Weighted clusters for the spin-1/2 Heisenberg model on a bond-depleted simple cubic lattice, J = (0.5, 0.5, 0.2, 1)

Spins 1/2 sit on an infinite simple cubic lattice with 1/4 of its bonds removed. Its 3D cell has four sites (A1, A2, B1, B2), and B1(1,1,0) is B1 shifted by (1,1,0) cells. Each cell's nine bonds form four symmetry classes:
class 1, J₁ = 0.5: A1–B1, A1–B1(1,1,0), A2–B2, A2–B2(−1,−1,0) (making chains)
class 2, J₂ = 0.5: A1–B1(0,1,0), A2–B2(0,−1,0) (making dimers)
class 3, J₃ = 0.2: A1–B2, A2–B1 (making dimers)
class 4, J₄ = 1: A1–A2(0,0,−1) (making dimers)
H = Σ J Sᵢ·Sⱼ counts each bond once, with ħ = 1. Bound the ground-state energy per site, e.

Bounds are rounded outwards (lower ones down, upper ones up). Gaps and percentages come from the printed numbers.

Let c₁, c₂, c₃, c₄ be the means of ⟨S·S⟩ over each class. Then e = 0.5 c₁ + 0.25 c₂ + 0.1 c₃ + 0.25 c₄. Adding angular momenta shows 2c₁ + c₂ + c₄ ≥ −3/2 on a four-arm star (A1, B1, A2(0,0,−1), B1(0,1,0), B1(1,1,0)) and 2c₁ + c₂ + c₃ + c₄ ≥ −7/4 on a five-arm star (A1, B1, B2, A2(0,0,−1), B1(0,1,0), B1(1,1,0)). Multiplying by 0.15 and 0.1 and summing gives e ≥ −0.4000.

Any state bounds e from above. These repeat a unit along the given cell vectors, perhaps with commuting or disjoint gates on top, so that interval arithmetic can evaluate them on the infinite lattice.
optimized unit | repeated by | e ≤
eight unentangled spins | (1,1,2) (1,0,0) (0,1,0) | −0.275 + 10⁻⁶
eight spins with 18 commuting gates exp(−iθSᶻSᶻ), one a bond, in local axes | (1,1,2) (1,0,0) (0,1,0) | −0.3532
one 8-site cluster | (1,1,2) (1,0,0) (0,1,0) | −0.3268
one 8-site cluster joined by two 4-site gates | (1,1,2) (1,0,0) (0,1,0) | −0.3437

For Anderson's cluster bound, spread one cell's total couplings, 2 for c₁, 1 for c₂, 0.4 for c₃ and 1 for c₄, over the matching terms in a cluster, to make an operator W. Averaged over its symmetry copies, ⟨W⟩ = 4e in the ground state, so e ≥ λ/4 for its lowest eigenvalue λ. The weights can be tuned, and other terms added with weights that cancel over equivalent places, since neither changes that average. These are six of 49 clusters tried with tuned weights, each the best trade-off of bound and simplicity in its size range, except V, picked as a weaker contrast:
I, A1 with its five neighbours and one further site: A1, A2(0,0,−1), B1(0,1,0), B2, A2(0,1,0), B1, B1(1,1,0)
II, A1 with its five neighbours and three further sites: A1, A2(0,0,−1), B1(0,1,0), B2, A2(0,1,0), B1, B1(1,1,0), A2, A2(1,1,0)
III, A1 with its five neighbours and five further sites: A1, A2(0,0,−1), B1(0,1,0), B2, A2(0,1,0), B1, B1(1,1,0), A2, A2(1,1,0), B2(0,0,−1), B2(−1,−1,−1)
IV, A1 with its five neighbours and seven further sites: A1, A2(0,0,−1), B1(0,1,0), B2, A2(0,1,0), B2(0,−1,−1), B1, B1(1,1,0), B1(0,0,−1), A2, A2(1,1,0), B2(0,0,−1), B2(−1,−1,−1)
V, B1 with its four neighbours and eight further sites: B1, A1(0,−1,0), A2, B2(0,−1,0), A1, A1(−1,−1,0), B2, B2(−1,−1,0), A2(0,0,−1), A2(−1,−1,−1), B2(−1,−1,−1), B1(−1,0,0), B1(0,1,0)
VI, a class-4 bond with its eight neighbours and six further sites: A1, A2(0,0,−1), B1(0,1,0), B2(0,−1,−1), B2, B1(0,0,−1), A2(0,1,0), A1(0,−1,−1), B1, B2(0,0,−1), B1(1,1,0), B2(−1,−1,−1), A2, A1(0,0,−1), A2(1,1,0), A1(−1,−1,−1)

The table has certified lower bounds on e, with the number of free weights in brackets. The gap is from a row's best bound to the best trial state's energy, relative to that energy's magnitude, 0.3532.
cluster | sites | bonds by class | equal weights | tuned weights | added pair terms | added four-site terms | gap | seconds
I | 7 | 2+2+2+1 | −0.4370 | −0.3936 (2) | none free | none free | 11% | <0.1
II | 9 | 4+2+4+1 | −0.4342 | −0.3924 (4) | none free | none free | 11% | 0.2
III | 11 | 6+2+4+1 | −0.4301 | −0.3923 (5) | −0.3923 (7) | −0.3923 (15) | 11% | 0.7
IV | 13 | 6+3+5+1 | −0.4096 | −0.3893 (7) | −0.3892 (18) | not run | 10% | 2
V | 13 | 6+4+4+2 | −0.4327 | −0.4143 (6) | −0.4093 (12) | not run | 16% | 1
VI | 16 | 8+4+8+1 | −0.4272 | −0.3892 (4) | −0.3892 (5) | not run | 10% | 15
On IV, tuned weights close 36% of the gap from −0.4096 and added pair terms 0.18%. The 11 sites of III beat the 13 of V by 0.017.

Number the sites of IV from 1 to 13. Each row's terms share its weight evenly.
for | terms | equal weight | mean in a ground state of that W | tuned weight
c₁ | 1–7, 1–8 | 2/3 | −0.317 | 1.17
c₁ | 2–12, 2–13 | 2/3 | −0.321 | 0.74
c₁ | 4–10, 4–11 | 2/3 | −0.411 | 0.09
c₂ | 1–3 | 1/3 | −0.317 | 0.58
c₂ | 2–6 | 1/3 | −0.321 | 0.37
c₂ | 4–5 | 1/3 | −0.411 | 0.05
c₃ | 1–4 | 0.08 | −0.134 | 0.28
c₃ | 2–9 | 0.08 | −0.166 | 0.12
c₃ | 3–5 | 0.08 | −0.374 | 0
c₃ | 7–10, 8–11 | 0.16 | −0.374 | 0
c₄ | 1–2 | 1 | −0.475 | 1
Equal weights let c₁ be −0.411 on 4–10 but −0.317 on the equivalent 1–7. Tuning gives these two terms the weights 0.045 and 0.59, and both means become −0.365 in a mixture of the tuned W's lowest states. For total Sᶻ = 1/2, 3/2, 5/2, 7/2, 9/2, W's lowest levels are −1.5573, −1.5573, −1.5111, −1.4330, −1.3160, and no other sector goes below the least of them. With these rounded weights, interval Cholesky factorization proves W ≥ −1.5573, so e ≥ −0.3894. The table's −0.3893 comes from a separate certificate, with the weights tuned to seven decimals.

That optimum still tells apart operators that the lattice makes equivalent. Added terms equalize the set below, the best of up to four tried, using one of the eleven further free weights.
added terms | mean beforehand | weight
S·S on 4–7, 4–8 | 0.212 | −0.09
S·S on 9–12, 9–13 | 0.225 | 0.09
The eleven earlier weights are now 1.02, 0.87, 0.11, 0.5, 0.44, 0.06, 0.22, 0.19, 0, −0.01, 1. With this rounding, W ≥ −1.5567, so e ≥ −0.3892, a gain of 0.0002.

So −0.3892 ≤ e ≤ −0.3532, which is 0.0782 to 0.1142 below the unentangled state's −0.275. Quantum Monte Carlo on 1024 sites at temperature 1/40 gives an uncertified −0.3615 ± 0.0001, 77% of the way from the lower bound to the upper.
uncertified mean | optimum of cluster IV | best trial state | difference × coefficient in e
c₁ | −0.3647 | −0.3035 | 0.0306
c₂ | −0.3648 | −0.3035 | 0.0153
c₃ | −0.2096 | −0.2241 | −0.0015
c₄ | −0.3784 | −0.4126 | −0.0086
The last column adds up to 0.0358, which differs from cluster IV's gap of 0.0360 owing to rounding.

Retuning cluster IV, without added terms, at other values of J₂ gives these bounds, beside its uncertified means:
J₂ | e ≥ | c₁ | c₂ | c₃ | c₄
−0.1 | −0.3327 | −0.40 | 0.19 | −0.22 | −0.41
0.1 | −0.3327 | −0.40 | −0.19 | −0.22 | −0.41
0.3 | −0.3567 | −0.38 | −0.29 | −0.22 | −0.40
0.7 | −0.4294 | −0.34 | −0.43 | −0.20 | −0.34
0.9 | −0.4761 | −0.31 | −0.50 | −0.18 | −0.31
1.3 | −0.5855 | −0.26 | −0.59 | −0.14 | −0.24
Used as a trial state at another J₂, the original ground state has energy e + (0.5 c₂)(J₂ − 0.5), which can't be below that row's bound. Since e ≤ −0.3532, J₂ = 1.3 gives c₂ ≥ (−0.5855 + 0.3532)/0.4 ≥ −0.581 and J₂ = 0.1 gives c₂ ≤ (−0.3327 + 0.3532)/(−0.2) ≤ −0.102.